A particle in a wavy disc with the harmonics 2 and 3

A hard wall follows (1.25ρ cos t, ρ sin t), with ρ = 1 − 0.1 cos 2t + 0.05 cos 3t. Bound the lowest eigenvalue λ of the continuum −∇² inside.

Bounds, including those on the sums u and v, are rounded outwards (lower ones down, upper ones up). Percentages come from the printed bounds.

The area is 1.2578125π, so Faber–Krahn gives λ ≥ 4.597. In polar coordinates, these two sums solve −∇²ψ = k²ψ exactly, for k = 2.12 and 2.18:

u = J₀(2.12r) − 0.04 J₁(2.12r) cos θ + 0.05 J₂(2.12r) cos 2θ + 0.28 J₃(2.12r) cos 3θ
v = J₀(2.18r) + 0.01 J₁(2.18r) cos θ + 0.02 J₂(2.18r) cos 2θ + 0.28 J₃(2.18r) cos 3θ

Along the part of the wall that symmetry doesn't repeat, with each term rounded to four decimals and left out if that gives zero:

t | r, θ | u on the wall | v on the wall
0° | 1.188, 0.0° | −0.0570 − 0.0197 + 0.0224 + 0.0616 = 0.0073 | −0.0915 + 0.0047 + 0.0092 + 0.0653 = −0.0123
15° | 1.172, 12.1° | −0.0402 − 0.0196 + 0.0202 + 0.0482 = 0.0086 | −0.0749 + 0.0047 + 0.0083 + 0.0512 = −0.0107
30° | 1.133, 24.8° | 0.0017 − 0.0189 + 0.0140 + 0.0150 = 0.0118 | −0.0331 + 0.0046 + 0.0057 + 0.0159 = −0.0069
45° | 1.092, 38.7° | 0.0476 − 0.0168 + 0.0046 − 0.0224 = 0.0130 | 0.0128 + 0.0041 + 0.0019 − 0.0239 = −0.0051
60° | 1.068, 54.2° | 0.0750 − 0.0128 − 0.0064 − 0.0464 = 0.0094 | 0.0404 + 0.0031 − 0.0026 − 0.0494 = −0.0085
75° | 1.071, 71.5° | 0.0717 − 0.0069 − 0.0163 − 0.0403 = 0.0082 | 0.0370 + 0.0017 − 0.0067 − 0.0430 = −0.0110
90° | 1.100, 90.0° | 0.0384 − 0.0210 = 0.0174 | 0.0035 − 0.0086 = −0.0051
105° | 1.143, 108.5° | −0.0094 + 0.0065 − 0.0173 + 0.0467 = 0.0265 | −0.0442 − 0.0016 − 0.0071 + 0.0496 = −0.0033
120° | 1.175, 125.8° | −0.0437 + 0.0117 − 0.0070 + 0.0574 = 0.0184 | −0.0783 − 0.0028 − 0.0029 + 0.0609 = −0.0231
135° | 1.172, 141.3° | −0.0407 + 0.0156 + 0.0049 + 0.0262 = 0.0060 | −0.0753 − 0.0038 + 0.0020 + 0.0278 = −0.0493
150° | 1.133, 155.2° | 0.0017 + 0.0189 + 0.0140 − 0.0150 = 0.0196 | −0.0331 − 0.0046 + 0.0057 − 0.0159 = −0.0479
165° | 1.084, 167.9° | 0.0563 + 0.0211 + 0.0189 − 0.0406 = 0.0557 | 0.0216 − 0.0052 + 0.0078 − 0.0432 = −0.0190
180° | 1.063, 180.0° | 0.0814 + 0.0219 + 0.0203 − 0.0480 = 0.0756 | 0.0468 − 0.0054 + 0.0083 − 0.0512 = −0.0015

A fine grid with a bound on the second derivative proves u ≥ 0.0059 and v ≤ −0.0014 on the whole wall. As v(0) = 1, a nodal domain of v lies inside, so λ ≤ 2.18² = 4.7524. If u were negative somewhere inside, that nodal domain would have the level 2.12², and so by Faber–Krahn an area of at least 1.286π. The area 1.2578125π is too small. So u is positive, and by Barta λ ≥ 2.12² = 4.4944, which falls short of the first bound. Linear programs for the coefficients, which must leave a margin for the gaps in the grid, give:

highest order | lower | upper | gap/upper | time
0 | 4.10 | 5.13 | 20% | 0.1 s
1 | 4.13 | 5.11 | 19% | 0.2 s
2 | 4.20 | 5.11 | 18% | 0.2 s
4 | 4.54 | 4.73 | 4.0% | 0.3 s
7 | 4.619 | 4.657 | 0.82% | 0.5 s
11 | 4.6343 | 4.6416 | 0.16% | 0.6 s
17 | 4.6373 | 4.6386 | 0.028% | 0.9 s

The best lower bound, 4.6373, beats Faber–Krahn by 0.88%.